Conserved strings in an Ising model with transverse fields on some sites on the complete bipartite graph of 3 + 3 sites

Each site has a spin ½ with Pauli matrices X, Y, Z, and a string is a product of these. Find the lowest eigenvalue E₀, and the next, of
  (a) H = Z₁Z₄ + Z₁Z₅ + Z₁Z₆ + Z₂Z₄ + Z₂Z₅ + Z₂Z₆ + Z₃Z₄ + Z₃Z₅ + Z₃Z₆ − 4X₃
  (b) H = −Z₁Z₄ − Z₁Z₅ − Z₁Z₆ − Z₂Z₄ − Z₂Z₅ − Z₂Z₆ − Z₃Z₄ − Z₃Z₅ − Z₃Z₆ − 2X₁ − X₂
  (c) H = −3Z₁Z₄ − 3Z₁Z₅ − 3Z₁Z₆ − 3Z₂Z₄ − 3Z₂Z₅ − 3Z₂Z₆ − 3Z₃Z₄ − 3Z₃Z₅ − 3Z₃Z₆ − 4X₁ − X₃

Lower bounds are rounded down. Percentages come from the rounded numbers as printed.

(a) A sum Σ aP of mutually anticommuting strings squares to Σ a², so it is at least −√(Σ a²). Splitting the terms into such groups,
  −4X₃ + Z₃Z₄ ≥ −√(16 + 1) = −√17
  Z₁Z₄ + Z₂Z₄ + Z₁Z₅ + Z₂Z₅ + Z₃Z₅ + Z₁Z₆ + Z₂Z₆ + Z₃Z₆ ≥ −8 (term by term)
and E₀ ≥ −8 − √17 ≥ −12.1232.

The independent strings q₁ = Z₁Z₄, q₂ = Z₂Z₄, q₃ = Z₁Z₅ and q₄ = Z₁Z₆ commute with each other and with every term, so each can be set to ±1. Since Z₃Z₅ = q₁q₃·Z₃Z₄, Z₃Z₆ = q₁q₄·Z₃Z₄, Z₁Z₄ = q₁, Z₁Z₅ = q₃, Z₁Z₆ = q₄, Z₂Z₄ = q₂, Z₂Z₅ = q₁q₂q₃, Z₂Z₆ = q₁q₂q₄,
  H = q₁ + q₃ + q₄ + q₂ + q₁q₂q₃ + q₁q₂q₄ + (1 + q₁q₃ + q₁q₄)Z₃Z₄ − 4X₃.
Here Z₃Z₄ and X₃ anticommute. In a sector their sum is traceless, and gives a square root with either sign.

Each row is a sector. Its lowest level is the constant, if any, minus the length of each vector of coefficients.
q₁ q₂ q₃ q₄ | constant | coefficients of Z₃Z₄, X₃ | lowest level
+ + + + | 6 | (3, −4) | 1
+ + + − | 2 | (1, −4) | 2 − √17 ≈ −2.123
+ + − + | 2 | (1, −4) | 2 − √17 ≈ −2.123
+ + − − | −2 | (−1, −4) | −2 − √17 ≈ −6.123
+ − + + | 0 | (3, −4) | −5
+ − + − | 0 | (1, −4) | −√17 ≈ −4.123
+ − − + | 0 | (1, −4) | −√17 ≈ −4.123
+ − − − | 0 | (−1, −4) | −√17 ≈ −4.123
− + + + | 0 | (−1, −4) | −√17 ≈ −4.123
− + + − | 0 | (1, −4) | −√17 ≈ −4.123
− + − + | 0 | (1, −4) | −√17 ≈ −4.123
− + − − | 0 | (3, −4) | −5
− − + + | 2 | (−1, −4) | 2 − √17 ≈ −2.123
− − + − | −2 | (1, −4) | −2 − √17 ≈ −6.123
− − − + | −2 | (1, −4) | −2 − √17 ≈ −6.123
− − − − | −6 | (3, −4) | −11

Each choice of the q's and of the roots' signs holds two states. So E₀ = −11, with two states. The next level is −2 − √17, and the gap is 9 − √17 ≈ 4.8769. The first bound was 10% too low.

(b) Grouping the terms,
  −2X₁ − Z₁Z₄ ≥ −√(4 + 1) = −√5
  −X₂ − Z₂Z₄ ≥ −√(1 + 1) = −√2
  −Z₃Z₄ − Z₁Z₅ − Z₂Z₅ − Z₃Z₅ − Z₁Z₆ − Z₂Z₆ − Z₃Z₆ ≥ −7 (term by term)
and E₀ ≥ −7 − √2 − √5 ≥ −10.6503.

The independent strings q₁ = Z₃Z₄, q₂ = Z₃Z₅ and q₃ = Z₃Z₆ commute with each other and with every term, so each can be set to ±1. Since Z₁Z₅ = q₁q₂·Z₁Z₄, Z₁Z₆ = q₁q₃·Z₁Z₄, Z₂Z₅ = q₁q₂·Z₂Z₄, Z₂Z₆ = q₁q₃·Z₂Z₄, Z₃Z₄ = q₁, Z₃Z₅ = q₂, Z₃Z₆ = q₃,
  H = −q₁ − q₂ − q₃ + (−1 − q₁q₂ − q₁q₃)Z₁Z₄ − 2X₁ + (−1 − q₁q₂ − q₁q₃)Z₂Z₄ − X₂.
Here Z₁Z₄ and X₁ anticommute, and Z₂Z₄ and X₂ anticommute, while the two groups commute. In a sector both groups and their product are traceless, so each gives a square root with either sign.

q₁ q₂ q₃ | constant | coefficients of Z₁Z₄, X₁ | coefficients of Z₂Z₄, X₂ | lowest level
+ + + | −3 | (−3, −2) | (−3, −1) | −3 − √10 − √13 ≈ −9.768
+ + − | −1 | (−1, −2) | (−1, −1) | −1 − √2 − √5 ≈ −4.650
+ − + | −1 | (−1, −2) | (−1, −1) | −1 − √2 − √5 ≈ −4.650
+ − − | 1 | (1, −2) | (1, −1) | 1 − √2 − √5 ≈ −2.650
− + + | −1 | (1, −2) | (1, −1) | −1 − √2 − √5 ≈ −4.650
− + − | 1 | (−1, −2) | (−1, −1) | 1 − √2 − √5 ≈ −2.650
− − + | 1 | (−1, −2) | (−1, −1) | 1 − √2 − √5 ≈ −2.650
− − − | 3 | (−3, −2) | (−3, −1) | 3 − √10 − √13 ≈ −3.768

Each choice of the q's and of the roots' signs holds two states. So E₀ = −3 − √10 − √13 ≈ −9.7678, with two states. The next level is −1 − √2 − √5, and the gap is 2 − √2 − √5 + √10 + √13 ≈ 5.1175. The first bound was 9.0% too low.

(c) Grouping the terms,
  −4X₁ − 3Z₁Z₄ ≥ −√(16 + 9) = −5
  −X₃ − 3Z₃Z₄ ≥ −√(1 + 9) = −√10
  −3Z₂Z₄ − 3Z₁Z₅ − 3Z₂Z₅ − 3Z₃Z₅ − 3Z₁Z₆ − 3Z₂Z₆ − 3Z₃Z₆ ≥ −21 (term by term)
and E₀ ≥ −26 − √10 ≥ −29.1623.

The independent strings q₁ = Z₂Z₄, q₂ = Z₂Z₅ and q₃ = Z₂Z₆ commute with each other and with every term, so each can be set to ±1. Since Z₁Z₅ = q₁q₂·Z₁Z₄, Z₁Z₆ = q₁q₃·Z₁Z₄, Z₃Z₅ = q₁q₂·Z₃Z₄, Z₃Z₆ = q₁q₃·Z₃Z₄, Z₂Z₄ = q₁, Z₂Z₅ = q₂, Z₂Z₆ = q₃,
  H = −3q₁ − 3q₂ − 3q₃ + (−3 − 3q₁q₂ − 3q₁q₃)Z₁Z₄ − 4X₁ + (−3 − 3q₁q₂ − 3q₁q₃)Z₃Z₄ − X₃.
Here Z₁Z₄ and X₁ anticommute, and Z₃Z₄ and X₃ anticommute, while the two groups commute. In a sector both groups and their product are traceless, so each gives a square root with either sign.

q₁ q₂ q₃ | constant | coefficients of Z₁Z₄, X₁ | coefficients of Z₃Z₄, X₃ | lowest level
+ + + | −9 | (−9, −4) | (−9, −1) | −9 − √82 − √97 ≈ −27.904
+ + − | −3 | (−3, −4) | (−3, −1) | −8 − √10 ≈ −11.162
+ − + | −3 | (−3, −4) | (−3, −1) | −8 − √10 ≈ −11.162
+ − − | 3 | (3, −4) | (3, −1) | −2 − √10 ≈ −5.162
− + + | −3 | (3, −4) | (3, −1) | −8 − √10 ≈ −11.162
− + − | 3 | (−3, −4) | (−3, −1) | −2 − √10 ≈ −5.162
− − + | 3 | (−3, −4) | (−3, −1) | −2 − √10 ≈ −5.162
− − − | 9 | (−9, −4) | (−9, −1) | 9 − √82 − √97 ≈ −9.904

Each choice of the q's and of the roots' signs holds two states. So E₀ = −9 − √82 − √97 ≈ −27.9042, with two states. The next level is −8 − √10, and the gap is 1 − √10 + √82 + √97 ≈ 16.7420. The first bound was 4.5% too low.